A donor in a parabolic well and a perpendicular magnetic field

The confinement has ω_z = 0.5, and B = 0.5 lies along z. In effective atomic units and without spin, H = ½(p + A)² + 0.125z² − 1/r, with A = (−0.25y, 0.25x, 0). Enclose E, the lowest level with L_z = m = 0 and odd parity under z → −z, in the 3D continuum.

Bounds, including intermediate ones, are rounded outwards (lower ones down, upper ones up), and each ε up to which W ≥ 0 is proved is rounded down. Gaps and percentages come from the printed numbers.

In this sector H = H₀ − 1/r with H₀ = ½p² + 0.03125ρ² + 0.125z², where ρ² = x² + y². Its transverse frequency is 0.25. Its spectrum in the sector starts at E₀ = 0.25 + 1.5·0.5 = 1.

Dropping the harmonic terms leaves the Coulomb level n = 2, so E ≥ −1/8. By the diamagnetic inequality in the half-space z > 0, 0.205(p + A)² − 1/r ≥ −0.125/0.41. The rest of H is at least 0.7235, so E ≥ 0.4186. Giving 0.215p² to the attraction puts its level n = 2 at −0.125/0.43. Then H₀ − 0.215p² starts at 1·√0.57 ≥ 0.7549. Together, E ≥ 0.4642. From above, the trial function r e^(−λr) with nℓ = 2p has ⟨H⟩ = 0.5λ² − 0.5λ + 0.65625/λ², and λ = 1.2 gives E ≤ 0.5758.

To prove E ≥ ε, show that H − ε has no negative eigenvalue. For a share t of the kinetic energy, write H − ε = [t(p² + λ²)/2 − 1/r] + W. The bracket is diagonal in the Sturmians, which are Coulomb functions with the common exponent λ and ⟨1/r⟩ = 1. Its entries are tλn − 1, with n = radial nodes + ℓ + 1, so only the first few are negative. If W ≥ 0, then W ≥ WP(PWP)⁻¹PW for any projector P (Aronszajn), and with P on a few Sturmians that leaves a finite matrix. For one function φ, with w = ⟨s, Wφ⟩ on each Sturmian s, the determinant changes sign, so that one negative eigenvalue is lifted, if ⟨φ, Wφ⟩ + Σw²/(tλn − 1) < 0. Sturmians left out of a table have w = 0.

Take t = 0.305, λ = 1.5 and ε = 0.4905. Then H₀ − 0.1525p² starts at 1·√0.695 ≥ 0.83366. That is at least ε + tλ²/2 = 0.833625, so W ≥ 0. For the single Sturmian φ with nℓ = 2p,
  Wφ = [2.085/r − 1.6155 + 0.03125ρ² + 0.125z²]φ.
The table has each operator's element between s and φ at λ = 1. By scaling, w is their sum with the weights −1.6155/1.5 = −1.077, 0.03125/1.5³ ≈ 0.0092593 and 0.125/1.5³ ≈ 0.037037, plus 2.085 for s = φ.
s (nℓ) | overlap | ρ² | z² | w | tλn − 1 | w²/(tλn − 1)
2p | 2 | 6 | 9 | 0.3199 | −0.085 | −1.204
3p | −1 | −9 | −27/2 | 0.4937 | 0.3725 | 0.6543
4p | 0 | 9√10/5 | 27√10/10 | 0.3689 | 0.83 | 0.1640
4f | 0 | −12√10/5 | 12√10/5 | 0.2108 | 0.83 | 0.05354
5p | 0 | −3√5/5 | −9√5/10 | −0.08696 | 1.2875 | 0.005873
5f | 0 | 6√5/5 | −6√5/5 | −0.07454 | 1.2875 | 0.004316
The last column and ⟨φ, Wφ⟩ = 0.3199 add up to −0.0021 < 0. That lifts the bracket's only negative entry, so E ≥ 0.4905.

A mixture φ = Σ c·s does better, at t = 0.36, λ = 1.3 and ε = 0.493. Then H₀ − 0.18p² starts at 1·√0.64 ≥ 0.80000. That covers ε + tλ²/2 = 0.7972. With ⟨X⟩ for ⟨s, Xφ⟩ at λ = 1.3,
  w = ⟨s, Wφ⟩ = 0.832·n·c − 1.338⟨1⟩ + 0.03125⟨ρ²⟩ + 0.125⟨z²⟩.
s (nℓ) | c | ⟨1⟩ | ⟨ρ²⟩ | ⟨z²⟩ | w | tλn − 1 | w²/(tλn − 1)
2p | 20 | 30.769 | 52.029 | 78.044 | 3.492 | −0.064 | −190.5
3p | 0 | −14.168 | −68.976 | −103.46 | 3.869 | 0.404 | 37.05
4p | −1 | −3.077 | 24.51 | 36.76 | 6.150 | 0.872 | 43.37
4f | 0 | 0 | −58.17 | 58.17 | 5.453 | 0.872 | 34.10
5p | 0 | 1.632 | 16.75 | 25.13 | 1.481 | 1.34 | 1.637
5f | 0 | 0 | 3.185 | −3.185 | −0.2986 | 1.34 | 0.067
6p | 0 | 0 | −15.33 | −22.99 | −3.353 | 1.808 | 6.218
6f | 0 | 0 | 16.39 | −16.39 | −1.537 | 1.808 | 1.307
7p | 0 | 0 | 3.231 | 4.847 | 0.7068 | 2.276 | 0.22
7f | 0 | 0 | −4.487 | 4.487 | 0.4207 | 2.276 | 0.078
Here Σ cw = 63.69 and the last column sums to −66.45. Their total is negative, so E ≥ 0.493.

Now P takes all Sturmians with n ≤ N. The upper bound is Rayleigh–Ritz's in the same shells, with its own λ, and both are checked in interval arithmetic.
N | functions | λ | t | lower | upper | gap/binding | seconds, given λ
2 | 1 | 1.4 | 0.332 | 0.4917 | 0.576 | 0.17 | 0.01
3 | 2 | 1.9 | 0.2166 | 0.4937 | 0.530 | 0.072 | 0.01
4 | 4 | 1.5 | 0.3016 | 0.49625 | 0.5040 | 0.015 | 0.01
6 | 9 | 1.5 | 0.3013 | 0.49682 | 0.49765 | 0.0017 | 0.01
8 | 16 | 2 | 0.199 | 0.496986 | 0.497085 | 2.0e-4 | 0.02
11 | 30 | 2.5 | 0.138 | 0.4970295 | 0.49703303 | 7.0e-6 | 0.03
15 | 56 | 3 | 0.1 | 0.497032566 | 0.497032579 | 2.6e-8 | 0.01
The binding energy obeys 0.502967421 ≤ E₀ − E ≤ 0.502967434, and relative gaps use its lower end. The earlier lower bounds fall short of the best upper one by 124% (free atom), 16% (diamagnetic inequality), 6.5% (shared kinetic energy), 1.3% (one-function projection) and 0.80% (mixture).

Keeping only the lowest angular momenta, at N = 8 and the same λ, with t searched afresh:
max ℓ | its weight in ψ at N = 15 (uncertified) | lower | upper
1 | 0.9748 | 0.4959 | 0.519
3 | 0.0246 | 0.49698 | 0.4981
5 | 6.0e-4 | 0.496986 | 0.497117

At N = 8 and λ = 2, a small t leaves more Sturmians with tλn < 1, and a large t makes W ≥ 0 fail sooner:
t | 1/(tλ) | W ≥ 0 is proved up to ε = | lower
0.02 | 25.0 | 0.9499 | none found
0.05 | 10.0 | 0.8746 | none found
0.1 | 5.00 | 0.7486 | 0.4958
0.199 | 2.51 | 0.496986 | 0.496986
0.39 | 1.28 | 0.0010 | 0.000

The best Ritz function's moments (uncertified), with the first trial's in brackets, are ⟨1/r⟩ ≈ 0.555 (0.600), ⟨ρ²⟩ ≈ 2.52 (2.08) and ⟨z²⟩ ≈ 2.47 (3.13).

Other levels, bounded the same way:
sector | level | lower | upper | level − E ≥ | ≤
m = 0, even in z | 1 | −0.36491 | −0.36486 | −0.86195 | −0.86189
m = −1, even in z | 1 | 0.05592 | 0.05593 | −0.44112 | −0.44110
m = −1, odd in z | 1 | 0.63792 | 0.63794 | 0.14088 | 0.14091

Varying a factor on the confining frequencies:
factor | E₀ | binding at least | at most
0.3 | 0.475 | 0.36642 | 0.36643
0.7 | 0.775 | 0.45747 | 0.45748
1 | 1 | 0.50296 | 0.50297
1.4 | 1.3 | 0.54943 | 0.54946